Sums of squares for a spin-½ chain with XXZ, ZX and Z terms

Each site n ∈ ℤ has a spin ½, with Pauli matrices Xₙ, Yₙ, Zₙ, and

H = Σₙ [XₙXₙ₊₁Zₙ₊₂ + 2 ZₙXₙ₊₁ + Zₙ].

Bound the ground-state energy per site, e, by writing H as a constant plus squares.

Bounds are rounded outwards (lower ones down, upper ones up), but values after ≈ are rounded to the nearest. Gaps come from the printed numbers.

Term by term, e ≥ −4. Anticommuting terms do better: (X₁X₂Z₃ + 2Z₁X₂ + Z₂)² = 6, so e ≥ −√6 ≥ −2.450.

A square A†A has a nonnegative mean, and a Pauli string's lies in [−1, 1]. Write ≃ for equality once summed over translates.
A = 11 + 5Z₂ + 7Z₁X₂ + 2Z₂X₃ + 5X₁X₂Z₃ has A†A = 224 + 110Z₂ + 20X₃ + 154Z₁X₂ + 44Z₂X₃ + 110X₁X₂Z₃ + 20X₁Y₂Y₃ ≃ 224 + 20X₁ + 110Z₁ + 198Z₁X₂ + 110X₁X₂Z₃ + 20X₁Y₂Y₃.
B = 2Y₃ + iZ₃ − X₁Y₂ + iX₃X₄ has B†B = 7 − 4X₃ + 4Z₃X₄ − 4X₁Y₂Y₃ ≃ 7 − 4X₁ + 4Z₁X₂ − 4X₁Y₂Y₃.
The summand of H is then ≃ (1/110) A†A + (1/22) B†B − 259/110 + (1/55) Z₁X₂, so e ≥ −259/110 − 1/55 = −261/110 ≈ −2.3727.

Matrix-product states of bond dimension χ give e ≤ −2.1899 (χ = 2), −2.1958 (χ = 4) and −2.1959 (χ = 8 to 32). From its unrounded means, the best has ⟨A†A⟩ = 12.5 and ⟨B†B⟩ = 1.223. With their weights these contribute 0.114 + 0.056 = 0.170 to its excess of about 0.177 over −261/110, and the leftover strings the rest. The best product state found has −2.0704, which puts the correlation energy at about 0.1255. Gaps to −2.1959 below are fractions of that.

A semidefinite program finds the best squares built from all strings, of limited length, in a window of sites, with leftover terms of H bounded by their size:

most factors | most sites spanned | window | strings | e ≥ | gap | time
1 | 1 | 4 | 13 | −3.189 | 791% | 0.01 s
1 | 1 | 12 | 37 | −3.185 | 788% | 0.02 s
2 | 2 | 4 | 40 | −2.256 | 48% | 0.03 s
2 | 2 | 10 | 112 | −2.221 | 20% | 0.3 s
2 | 3 | 6 | 100 | −2.2017 | 4.6% | 0.2 s
3 | 3 | 4 | 112 | −2.211 | 12% | 0.2 s
3 | 3 | 6 | 208 | −2.1988 | 2.3% | 2 s
2 | 3 | 10 | 184 | −2.1991 | 2.5% | 2 s

So −2.1988 ≤ e ≤ −2.1959. The lower bound comes from the row (3, 3, 6), by a separate certificate that is not printed. The row (2, 3, 6) falls from −2.2017 to −2.2040 when the squares may not use Zₙ anywhere, −2.2036 without Xₙ, −2.2030 without Yₙ, −2.2028 without YₙXₙ₊₁, −2.2027 without XₙZₙ₊₁, −2.2026 without XₙYₙ₊₁, −2.20251 without XₙXₙ₊₁ and −2.2022 without ZₙXₙ₊₁. Other strings, which it uses no more than these, were not tested.

uncertified mean | best row's optimum | trial state
XₙXₙ₊₁Zₙ₊₂ | −0.370 | −0.364
ZₙXₙ₊₁ | −0.591 | −0.589
Zₙ | −0.647 | −0.653
Xₙ | 0.661 | 0.663
XₙYₙ₊₁Yₙ₊₂ | 0.200 | 0.192